Weighted clusters for the SU(4) Heisenberg model on a five-coordinated tetragonal net, J = (0.5, 1, 0.5)

SU(4) spins, each with four colours, sit on an infinite five-coordinated tetragonal net. Its 3D cell has eight sites (A1 to A8), and A5(−1,0,−2) is A5 shifted by (−1,0,−2) cells. Each cell's 20 bonds form three symmetry classes:
class 1, J₁ = 0.5: A1–A4, A2–A5(−1,0,−2), A3–A6(0,1,−2), A7–A8(1,−1,0) (making dimers)
class 2, J₂ = 1: A1–A2, A1–A3, A2–A8, A3–A8, A4–A5, A4–A6, A5–A7, A6–A7 (making squares)
class 3, J₃ = 0.5: A1–A1(0,0,1), A2–A2(0,0,1), A3–A3(0,0,1), A4–A4(0,0,1), A5–A5(0,0,1), A6–A6(0,0,1), A7–A7(0,0,1), A8–A8(0,0,1) (making chains)
H = Σ J Pᵢⱼ counts each bond once. Pᵢⱼ swaps two sites' colours. Bound the ground-state energy per site, e.

Bounds are rounded outwards (lower ones down, upper ones up). Unless stated otherwise, gaps and percentages come from the printed numbers.

Let p₁, p₂, p₃ be the means of ⟨P⟩ over each class. Then e = 0.25 p₁ + p₂ + 0.5 p₃. The contents of Young diagrams with at most four rows show p₂ ≥ −1 on a bond and p₁ + 2p₂ + 2p₃ ≥ −3 on a five-arm star (A1, A2, A3, A4, A1(0,0,1), A1(0,0,−1)). Multiplying by 0.5 and 0.25 and summing gives e ≥ −1.2500.

Any state bounds e from above. These repeat a unit along the given cell vectors, perhaps with commuting or disjoint gates on top, so that interval arithmetic can evaluate them on the infinite lattice.
optimized unit | repeated by | e ≤
16 unentangled spins | (1,0,0) (0,1,0) (0,0,2) | 10⁻⁶
two 8-site clusters | (1,0,0) (0,1,1) (0,0,2) | −0.8484
two 8-site clusters joined by eight 2-site gates | (1,0,0) (0,1,1) (0,0,2) | −0.8484

For Anderson's cluster bound, spread one cell's total couplings, 2 for p₁, 8 for p₂ and 4 for p₃, over the matching terms in a cluster, to make an operator W. Averaged over its symmetry copies, ⟨W⟩ = 8e in the ground state, so e ≥ λ/8 for its lowest eigenvalue λ. The weights can be tuned, and other terms added with weights that cancel over equivalent places, since neither changes that average. These are four of 20 clusters tried with tuned weights, each the best trade-off of bound and simplicity in its size range, except II, picked as a weaker contrast:
I, A1 with its five neighbours and one further site: A1, A1(0,0,−1), A1(0,0,1), A4, A2, A3, A8
II, a hexagon with one of its 14 neighbours: A1, A2, A8, A8(0,0,1), A3(0,0,1), A1(0,0,1), A5(−1,0,−2)
III, A1 with its five neighbours and three further sites: A1, A1(0,0,−1), A1(0,0,1), A4, A2, A3, A8, A2(0,0,−1), A3(0,0,−1)
IV, A1 with its five neighbours and four further sites: A1, A1(0,0,−1), A1(0,0,1), A4, A2, A3, A8, A4(0,0,−1), A2(0,0,1), A3(0,0,1)

The table has certified lower bounds on e, with the number of free weights in brackets. The gap is from a row's best bound to the best trial state's energy, relative to 1.2859, that state's depth below the infinite-temperature energy 0.4375.
cluster | sites | bonds by class | equal weights | tuned weights | added pair terms | added three-site terms | gap | seconds
I | 7 | 1+4+2 | −1.2109 | −1.0672 (2) | −1.0341 (4) | −1.0340 (6) | 14% | 0.5
II | 7 | 1+4+2 | −1.3980 | −1.3980 (1) | −1.3838 (3) | −1.3838 (6) | 42% | 0.4
III | 9 | 1+6+4 | −1.1277 | −1.0328 (4) | −1.0024 (10) | not run | 12% | 2
IV | 10 | 2+6+5 | −1.2061 | −1.0328 (6) | −1.0009 (14) | not run | 12% | 7
On IV, tuned weights close 48% of the gap from −1.2061 and added pair terms 8.9%.

Number the sites of III from 1 to 9. Each row's terms share its weight evenly.
for | terms | equal weight | mean in a ground state of that W | tuned weight
p₁ | 1–4 | 2 | −0.933 | 2
p₂ | 1–5, 1–6 | 8/3 | −0.387 | 5.7
p₂ | 2–8, 2–9 | 8/3 | −0.867 | 0.3
p₂ | 5–7, 6–7 | 8/3 | −0.839 | 2
p₃ | 1–2 | 1 | 0.006 | 1.6
p₃ | 1–3 | 1 | −0.718 | 1.4
p₃ | 5–8, 6–9 | 2 | −0.431 | 1
Equal weights let p₂ be −0.867 on 2–8 but −0.387 on the equivalent 1–5. Tuning gives these two terms the weights 0.15 and 2.9, and both means become −0.724 in a mixture of the tuned W's lowest states. For the Young diagrams [3,2,2,2], [3,3,2,1], [4,2,2,1], [5,2,1,1], [4,3,1,1], W's lowest levels are −8.2644, −8.2623, −8.2353, −8.0083, −7.9957, and no other sector goes below the least of them. With these rounded weights, interval Cholesky factorization proves W ≥ −8.2645, so e ≥ −1.0331. The table's −1.0328 comes from a separate certificate, with the weights tuned to seven decimals.

That optimum still tells apart operators that the lattice makes equivalent. Added terms equalize the sets (a) and (b) in turn, each the best of up to four tried, using four of the six further free weights.
set | added terms | mean just before its turn | weight
(a) | P on 1–7 | −0.128 | 0.51
(a) | P on 5–6 | −0.605 | −0.51
(a) | P on 8–9 | −0.515 | 0
(b) | P on 1–8, 1–9 | 0.285 | 0.54
(b) | P on 3–5, 3–6 | 0.131 | −0.08
(b) | P on 7–8, 7–9 | −0.110 | −0.46
The seven earlier weights are now 2, 5.95, 0.36, 1.69, 1.76, 1.55, 0.69. With this rounding, W ≥ −8.0225, so e ≥ −1.0029, a gain of 0.0302. With unrounded weights, the two steps bring 45% and 55% of the gain. The table's −1.0024 comes from a separate certificate, with all ten free weights tuned to seven decimals.

The best lower bound is the table's entry for IV with added pair terms, whose certificate isn't printed. So −1.0009 ≤ e ≤ −0.8484, which is 0.8484 to 1.0009 below the unentangled state's 0.
uncertified mean | optimum of cluster IV | best trial state | difference × coefficient in e
p₁ | −0.5221 | 0.2500 | 0.1930
p₂ | −0.7215 | −0.9562 | −0.2347
p₃ | −0.2976 | 0.0904 | 0.1940
The last column adds up to 0.1523, which differs from cluster IV's gap of 0.1525 owing to rounding.

Retuning cluster I, without added terms, at other values of J₃ gives these bounds, beside its uncertified means:
J₃ | e ≥ | p₁ | p₂ | p₃
−0.1 | −1.0701 | −0.49 | −0.90 | 0.44
0.1 | −1.0177 | −0.48 | −0.91 | 0.10
0.3 | −1.0187 | −0.43 | −0.87 | −0.12
0.7 | −1.1851 | −0.24 | −0.63 | −0.71
0.9 | −1.3738 | −0.02 | −0.49 | −0.98
1.3 | −1.7686 | 0.02 | −0.48 | −0.99
Used as a trial state at another J₃, the original ground state has energy e + (p₃)(J₃ − 0.5), which can't be below that row's bound. Since e ≤ −0.8484, J₃ = −0.1 gives p₃ ≤ (−1.0701 + 0.8484)/(−0.6) ≤ 0.370.